Weighted cluster bounds for the attractive Hubbard model on the body-centred cubic lattice at n = 1/3

Spin-½ electrons move on an infinite three-dimensional lattice. The bond vectors, in the lattice basis, are (1,0,0), (0,1,0), (0,0,1), (1,1,1). Each site has eight bonds.

  H = −Σ_bonds t T_ij + Σ_sites U d_i,

with T_ij = Σ_σ (c†_iσ c_jσ + h.c.), n_i = n_i↑ + n_i↓ and d_i = n_i↑ n_i↓. Here t = 1 and U = −3. There are n = 1/3 electrons per site, and e is the ground-state energy per site. How well do clusters of 2 to 9 sites, and stars, bound e from below?

Bounds are rounded outwards (lower ones down, upper ones up), and levels are rounded down unless marked “about”. Unless stated otherwise, gaps and percentages come from the printed numbers.

Single bonds. Sharing each site's terms equally among its bonds writes H as a sum of two-site operators h.
  4 per cell: h = −T_12 − 0.375(d_1 + d_2). Its covalent and even ionic singlets form [[0, −2], [−2, −0.375]]. With N = 0 to 4 electrons the lowest levels are 0, −1, −0.1875 − 0.0625√1033 ≥ −2.1963, −1.375 and −0.75.
A bond holds N = 2/3 on average, and the cheapest mixture has N = 0 and 2, with weights 2/3 and 1/3, so e ≥ 4 × [2/3 × (0) + 1/3 × (−2.1963)] = −2.9284.

Stars. Give each site its own terms, with μ = −3, and half of each of its bonds. Its neighbours then enter through a single orbital 2, with hopping ½√(Σt²).
  Σt² = 8 × 1², so h = −√2 T_12 − 3 d_1 + 3 n_1, with lowest levels 0, 1.5 − 0.5√17 ≥ −0.5616, −1.2217, 3 − √2 ≥ 1.5857 and 3 for N = 0 to 4.
So e ≥ −1.2217 − 3 × 1/3 = −2.2217.

Upper bounds come from trial states. Uncorrelated sites, filled at random so as to minimize just the on-site terms, have energy −0.5. A Hartree–Fock state with no appreciable local spins and about equal densities on all sites gives e ≤ −1.5506. Separate rods holding 7/12 of the bonds, in matrix-product states of bond dimension 50, give e ≤ −1.2187. A gap is the distance from a lower bound to −1.5506, relative to the energy −0.5 + 1.5506 = 1.0506 gained over the uncorrelated sites.

Anderson's clusters. Averaging a ground state over the lattice's symmetries keeps its energy and gives equivalent terms equal means. So if a cluster operator h has the same total coefficient, for each type of term, as one cell of H − μ Σ n_i, then e − (1/3)μ = ⟨h⟩, which is at least the lowest level λ of h over all sectors of particle number and Sᶻ. Each bound has its own best μ, and a cluster's means refer to a mixture of the lowest states of h with the right density. The table gives the lower bound on e when each total is shared equally, and when the shares are optimized. Sites are named by position, so 100 is the site at (1,0,0).
row | sites | shape | bonds | largest sector | equal weights | optimized | gap | seconds
(a) | 000 001 011 | path | 2 | 9 | −3.0308 | −2.8478 | 123% | <0.1
(b) | 000 001 011 111 | 4-ring | 4 | 36 | −2.8075 | −2.8075 | 120% | <0.1
(c) | 000 001 010 111 | star | 3 | 36 | −3.2599 | −2.8058 | 119% | <0.1
(d) | 000 001 010 011 111 | three 4-rings | 6 | 100 | −2.8403 | −2.7810 | 117% | 0.1
(e) | 000 001 011 101 112 | star | 4 | 100 | −3.5026 | −2.7798 | 117% | 0.1
(f) | 000 001 011 101 111 112 | six 4-rings | 8 | 400 | −2.9353 | −2.7629 | 115% | 0.4
(g) | 000 011 101 110 111 222 | star | 5 | 400 | −3.7397 | −2.7621 | 115% | 0.3
(h) | 000 001 010 011 101 111 112 | eight 4-rings | 10 | 1225 | −2.6610 | −2.5725 | 97% | 1
(i) | 000 011 101 111 121 211 222 | star | 6 | 1225 | −3.4721 | −2.5405 | 94% | 2
(j) | 000 001 010 011 100 101 110 111 | twelve 4-rings | 13 | 4900 | −2.3744 | −2.3464 | 76% | 4
(k) | 000 011 101 110 111 112 121 211 | star | 7 | 4900 | −3.2638 | −2.3620 | 77% | 4
(l) | 000 011 101 110 111 112 121 211 222 | star | 8 | 15876 | −3.0955 | −2.2184 | 64% | 40
With equal weights (c), (d), (e), (f), (g), (i), (k) and (l) each lose to some smaller cluster. Optimized, (j) with 8 sites beats every equal-weight row. At equal size, optimized (c) beats (b), (e) beats (d), (g) beats (f) and (i) beats (h) despite having fewer bonds.

Number the sites as listed, from 1. Row (a) has bonds 12 23. Its optimized weights, at μ = −8.54, round to
  h = −4(T_12 + T_23)/2 − 0.96(d_1 + d_3)/2 − 2.04 d_2 + 4(n_1 + n_3)/2 + 4.54 n_2.
With 0, 1, 2, … electrons the lowest levels are about 0.000, 0.17, −0.002, 1.84, 3.44, 9.20, 14.08. The proved minimum gives e ≥ −0.0023 − 8.54 × 1/3 ≥ −2.8490. A separate certificate, not shown, has less rounded coefficients, and its own minimum over all particle numbers gives −2.8478.

Row (f) has bonds 12 15 23 24 26 35 45 56. Its optimized weights, at μ = −8.27, round to
  h = −4(T_12 + T_15 + T_23 + T_24 + T_26 + T_35 + T_45 + T_56)/8 − 1.35(d_1 + d_3 + d_4 + d_6)/4 − 1.65(d_2 + d_5)/2 + 4.06(n_1 + n_3 + n_4 + n_6)/4 + 4.21(n_2 + n_5)/2.
The levels are about 0.000, 0.04, −0.006, 0.94, 1.66, 2.60, 3.32, 4.28, 4.98, 6.94, 8.48, 11.12, 13.54. The proved minimum gives e ≥ −0.0062 − 8.27 × 1/3 ≥ −2.7629.

Row (g) has bonds 15 25 35 45 56. Its optimized weights, at μ = −7.81, round to
  h = −4(T_15 + T_25 + T_35 + T_45 + T_56)/5 − 1.21(d_1 + d_2 + d_3 + d_4 + d_6)/5 − 1.79 d_5 + 3.6(n_1 + n_2 + n_3 + n_4 + n_6)/5 + 4.21 n_5.
The levels are about 0.00, −0.03, −0.159, 0.51, 1.00, 1.68, 2.17, 2.85, 3.34, 4.02, 4.51, 9.14, 12.62. The proved minimum gives e ≥ −0.1588 − 7.81 × 1/3 ≥ −2.7622. Keeping more decimals of the minimum gives −2.7621.

Row (j) has bonds 12 13 15 18 24 26 34 37 48 56 57 68 78. In its certificate, at μ = −3.33, h is the sum over rows of the coefficient times the average of the operators.
operators | equal share | mean at equal shares (uncertified) | optimized coefficient, rounded
T_ij, total −4:
  T_12, T_13, T_15, T_48, T_68, T_78 | 6/13 | 0.55 | −2.23
  T_18 | 1/13 | 0.72 | −0.2
  T_24, T_26, T_34, T_37, T_56, T_57 | 6/13 | 0.53 | −1.57
d_i, total −3:
  d_1, d_8 | 1/4 | 0.04 | −1.98
  d_2, d_3, d_4, d_5, d_6, d_7 | 3/4 | 0.05 | −1.02
n_i, total 3.33:
  n_1, n_8 | 1/4 | 0.37 | 1.43
  n_2, n_3, n_4, n_5, n_6, n_7 | 3/4 | 0.32 | 1.9
The levels are about 0.00, −0.58, −1.237, −1.203, −1.236, −1.200, −1.228, −1.17, −1.198, −0.70, −0.33, 0.16, 0.59, 1.08, 1.51, 2.62, 3.66. The proved minimum gives e ≥ −1.2366 − 3.33 × 1/3 = −2.3466. A separate certificate with less rounded coefficients gives −2.3464. Equal weights let ⟨T_18⟩ exceed ⟨T_24⟩ by 0.19, and the optimum brings both to about 0.55.

Reweighting (j) gains 0.0280, or 3.4% of its gap at equal weights. By the unrounded bounds of separate runs, reweighting only T_ij gives 73% of that gain, only n_i gives 8% and only d_i gives 5%. Reweighting all but T_ij gives 57%, all but n_i gives 87% and all but d_i gives 73%.

The gap 0.7958 of (j) splits among the terms of H by the difference of their uncertified means:
term | coefficient per site | mean in the bound | in the best trial state | part of the gap
T_ij | −4 | 0.5469 | 0.3668 | 0.7204
d_i | −3 | 0.0529 | 0.0278 | 0.0753
These approximate parts add up to 0.7957.

Result: −2.2184 ≤ e ≤ −1.5506, a gap of 64%. The lower bound comes from row (l), by a separate certificate that is not shown.